Ground state of a quantum graph with two independent loops and four Dirichlet ends

The wires are AB, BC, BG, CD, DE, DF, EG, FH, FK, HI, HJ, HK, IL, KM, CO, EO, GO, IO of length 1. On each, the Hamiltonian is −d²/dx². At an end marked O, ψ = 0. At the vertices A to M, ψ is continuous and its outgoing slopes add up to zero. Bound the lowest level λ₁.

Bounds are rounded outwards (lower ones down, upper ones up), and the tabulated energies are rounded up. Gaps come from the printed bounds.

The total length is 18, and cutting AB, HJ, IL or KM would isolate a part from O, so rearrangement onto an interval with one free end gives λ₁ ≥ π²/1296 ≥ 0.00761.

The torsion function w solves −w″ = 1. Its vertex values, named after the vertices, obey Σ(own − neighbour's)/ℓ = Σℓ/2, summed over a vertex's wires, of lengths ℓ:

2A − 2B = 1
−2A + 6B − 2C − 2G = 3
−2B + 6C − 2D = 3
−2C + 6D − 2E − 2F = 3
−2D + 6E − 2G = 3
−2D + 6F − 2H − 2K = 3
−2B − 2E + 6G = 3
−F + 4H − I − J − K = 2
−2H + 6I − 2L = 3
−2H + 2J = 1
−2F − 2H + 6K − 2M = 3
−2I + 2L = 1
−2K + 2M = 1

So (A, B, C, D, E, F, G, H, I, J, K, L, M) = (2431, 2192, 1899, 2788, 1678, 4070, 1529, 4128, 2542, 4367, 4577, 2781, 4816)/478.

wire | ℓ | w, with x from the first end | maximum | ∫w | ∫w²
AB | 1 | 2431/478 − x²/2 | 5.086 at A | 4.919 | 24.22
BC | 1 | 1096/239 − 27x/239 − x²/2 | 4.586 at B | 4.363 | 19.07
BG | 1 | 1096/239 − 212x/239 − x²/2 | 4.586 at B | 3.976 | 15.97
CD | 1 | 1899/478 + 564x/239 − x²/2 | 5.833 at D | 4.986 | 25.15
DE | 1 | 1394/239 − 871x/478 − x²/2 | 5.833 at D | 4.755 | 23.06
DF | 1 | 1394/239 + 1521x/478 − x²/2 | 8.515 at F | 7.257 | 53.26
EG | 1 | 839/239 + 45x/239 − x²/2 | 3.528 at x = 45/239 | 3.438 | 11.83
FH | 1 | 2035/239 + 297x/478 − x²/2 | 8.708 at x = 297/478 | 8.659 | 74.97
FK | 1 | 2035/239 + 373x/239 − x²/2 | 9.575 at K | 9.128 | 83.42
HI | 1 | 2064/239 − 1347x/478 − x²/2 | 8.636 at H | 7.060 | 50.77
HJ | 1 | 2064/239 + x − x²/2 | 9.136 at J | 8.969 | 80.47
HK | 1 | 2064/239 + 344x/239 − x²/2 | 9.575 at K | 9.189 | 84.51
IL | 1 | 1271/239 + x − x²/2 | 5.818 at L | 5.651 | 31.96
KM | 1 | 4577/478 + x − x²/2 | 10.075 at M | 9.909 | 98.20
CO | 1 | 1899/478 − 830x/239 − x²/2 | 3.973 at C | 2.070 | 5.60
EO | 1 | 839/239 − 1439x/478 − x²/2 | 3.510 at E | 1.839 | 4.41
GO | 1 | 1529/478 − 645x/239 − x²/2 | 3.199 at G | 1.683 | 3.69
IO | 1 | 1271/239 − 2303x/478 − x²/2 | 5.318 at I | 2.742 | 9.88

For a positive function, the least value of −w″/w is a lower bound (Barta), so λ₁ ≥ 1/max w ≥ 0.09925. As a trial state, w gives λ₁ ≤ ∫w/∫w² ≈ 100.6/700.4, at most 0.1437.

Grounding one more vertex (ψ = 0 there) gives a lowest level of at most λ₂. The new torsion function peaks at 9.636 for A, 9.220 for B, 259/30 for C, 70/11 for D, 307/35 for E, 11/3 for F, 9.370 for G, 4.022 for H, 6.753 for I, 5.877 for J, 4.037 for K, 8.482 for L and 5.160 for M. With F grounded it has A = 11/3, B = 19/6, C = 13/6, D = 11/6, E = 11/6, G = 13/6, H = 9/4, I = 17/8, J = 11/4, K = 17/8, L = 21/8, M = 21/8 and peaks at A, so Barta gives λ₂ ≥ 0.272.

With more digits, the energy of w is 100.592/700.438 ≈ 0.143613, and its variance is 18/700.438 − 0.143613² ≈ 0.0050735. Temple's bound is 0.143613 − 0.0050735/(0.272 − 0.143613), so λ₁ ≥ 0.1040, above Barta's 0.09925. Each further step solves −v″ = w and replaces w by v. The table gives its energy and variance, and Temple's bound both with λ₂ ≥ 0.272 and with λ₂ ≥ 0.407, which an exact count of levels proves.

step | upper | variance | lower, with 0.272 | with 0.407 | smaller gap/upper | time so far
1 | 0.143614 | 0.0050735 | 0.1040 | 0.1243 | 13% | <1 ms
2 | 0.135773 | 0.000242 | 0.13399 | 0.13488 | 0.66% | 3 ms
3 | 0.135025 | 2.48×10⁻⁵ | 0.134843 | 0.134933 | 0.068% | 6 ms
4 | 0.13494477 | 2.683×10⁻⁶ | 0.1349251 | 0.1349349 | 0.0073% | 9 ms